Lower bounds from spin-reflection positivity for a C₁₂H₁₂ hydrocarbon with one square in the Hubbard model

The molecule is C₁₂H₁₂, with the SMILES C=CC(C=C)=CC1=CC(C=C)=C1. Its 12 carbons, numbered in that order, have one π orbital each, and the 12 bonds are 1–2–3–4–5, 6–7–8–9–10–11, 3–6, 7–12 and 9–12. The Hamiltonian is H = −Σ tᵢⱼhᵢⱼ + U Σ nᵢ↑nᵢ↓, where hᵢⱼ = Σσ (c†ᵢσ cⱼσ + h.c.) hops along a bond. The hopping tᵢⱼ is 1.1 on 1–2, 3–6, 4–5 and 10–11, 0.9 on 2–3, 3–4, 6–7 and 9–10, and 1 on the other bonds, with U = 8.

E(M) is the lowest energy of this finite lattice model with 12 π electrons and Sᶻ = M, that is, with total spin at least M. We certify these energies and the spin gap.

Bounds are rounded outwards (lower ones down, upper ones up), unless marked ≈. Differences and percentages come from the printed numbers, and errors marked < are rounded up.

Atoms 1, 3, 5, 7, 9 and 11 form one sublattice, against six in the other, and we start from half the difference, M = 0. Exchange particles and holes for the down spins, with a sign on one sublattice. A state becomes a 924×924 matrix W, indexed by the occupations a of six up electrons and b of six down holes. H acts as L(W) = TW + WT + D∘W, where T is the spinless hopping, ∘ multiplies entries, and D(a, b) = 48 − 8a·b. The cross term is minus a Gram matrix.

Replacing a Hermitian W by |W| can't raise that term and changes no other, so some lowest state has W₀ ⪰ 0 (Lieb). If W ≻ 0 and L(W) ⪰ eW, then E(0) tr(W₀W) = tr(W₀L(W)) ≥ e tr(W₀W). This matrix form of Barta's bound needs only 924×924 factorizations for 853,776 amplitudes. The Hückel levels are ±2.280, ±1.889, ±1.263, ±1.100, ±0.712 and 0 (twice). W = 1 has L(W) = 2T, so the lowest six give e ≈ 2×(−7.244) = −14.488. The best determinant found gives −2.9517 and a converged Lanczos vector −4.0947. Errors below are measured from the latter, as shares of the correlation energy between the two, 1.1430.

The matrix exp(−βT) is a projected spin-density-wave state, and multiplying its entries by exp(−gD), a Gutzwiller factor, keeps it positive. With tr W² = 1 and δ = 10⁻⁷ added to the diagonal, the largest e and the Rayleigh quotient bracket E(0) (a dash is below −100):

β | g = 0 | g = 0.05 | g = 0.1 | g = 0.2 | g = 0.3
0.1 | [−9.5, −2.0] | [−11.0, −1.5] | [−12.1, −1.0] | [−13.4, −0.5] | [−14.0, −0.2]
0.2 | [−5.8, −3.0] | [−8.1, −2.5] | [−9.9, −1.9] | [−12.3, −0.9] | [−13.5, −0.4]
0.3 | [−13.9, −3.11] | [−5.8, −3.12] | [−8.1, −2.5] | [−11.3, −1.3] | [−13.0, −0.6]
0.5 | [−55, −1.5] | [−12.8, −3.23] | [−5.4, −3.32] | [−9.7, −2.0] | [−12.1, −1.0]
1 | [–, 3.4] | [−41, −1.2] | [−11.4, −3.34] | [−7.7, −3.0] | [−10.9, −1.7]
2 | [–, 7.1] | [−64, 1.1] | [−22, −2.4] | [−9.7, −3.44] | [−10.5, −2.0]

The best lower bound here, at β = 0.5 and g = 0.1, errs by 114%, and the best upper bound, at β = 2 and g = 0.2, by 57%. Lanczos vectors grown from W = 1 needn't be positive, so δ is tuned for their lower bounds.

steps | least eigenvalue of W | δ | E(0) ≥ | error | E(0) ≤ | error
4 | −0.002 | 0.03 | −6.21 | 185% | −3.244 | 74%
8 | −0.02 | 0.03 | −8.26 | 364% | −3.757 | 30%
12 | −0.01 | 0.1 | −10.50 | 560% | −3.979 | 10%
16 | −0.01 | 0.1 | −10.95 | 600% | −4.074 | 1.8%
24 | −7×10⁻⁴ | 0.003 | −10.14 | 529% | −4.0940 | 0.061%
32 | −2×10⁻⁴ | 0.001 | −9.16 | 443% | −4.0947 | <0.009%
48 | −10⁻⁶ | 10⁻⁵ | −5.63 | 134% | −4.0947 | <0.009%

After 128 Lanczos steps, W's eigenvalues begin 0.352, 0.352, 0.227, 0.227 and 0.199, and four of the 924 are below 10⁻⁷. With δ = 10⁻¹⁰ it proves −4.0949 ≤ E(0) ≤ −4.0947, in 18 s. Other sectors go the same way.

M | size of W | free electrons | E(M) ≥ | E(M) ≤ | E(M) − E(M − 1)
0 | 924 | −14.488 | −4.0949 | −4.0947 | –
1 | 792 | −14.488 | −3.8342 | −3.8341 | [0.2605, 0.2608]
2 | 495 | −13.064 | −3.3962 | −3.3961 | [0.4379, 0.4381]
3 | 220 | −10.864 | −2.8147 | −2.8146 | [0.5814, 0.5816]
4 | 66 | −8.338 | −2.1277 | −2.1276 | [0.6869, 0.6871]
5 | 12 | −4.560 | −1.1422 | −1.1421 | [0.9854, 0.9856]
6 | 1 | 0.000 | 0.0000 | 0.0000 | [1.1421, 1.1422]

So the ground state is a singlet, and the lowest state of higher spin is 0.2605 to 0.2608 above it, against 0.000 for free electrons.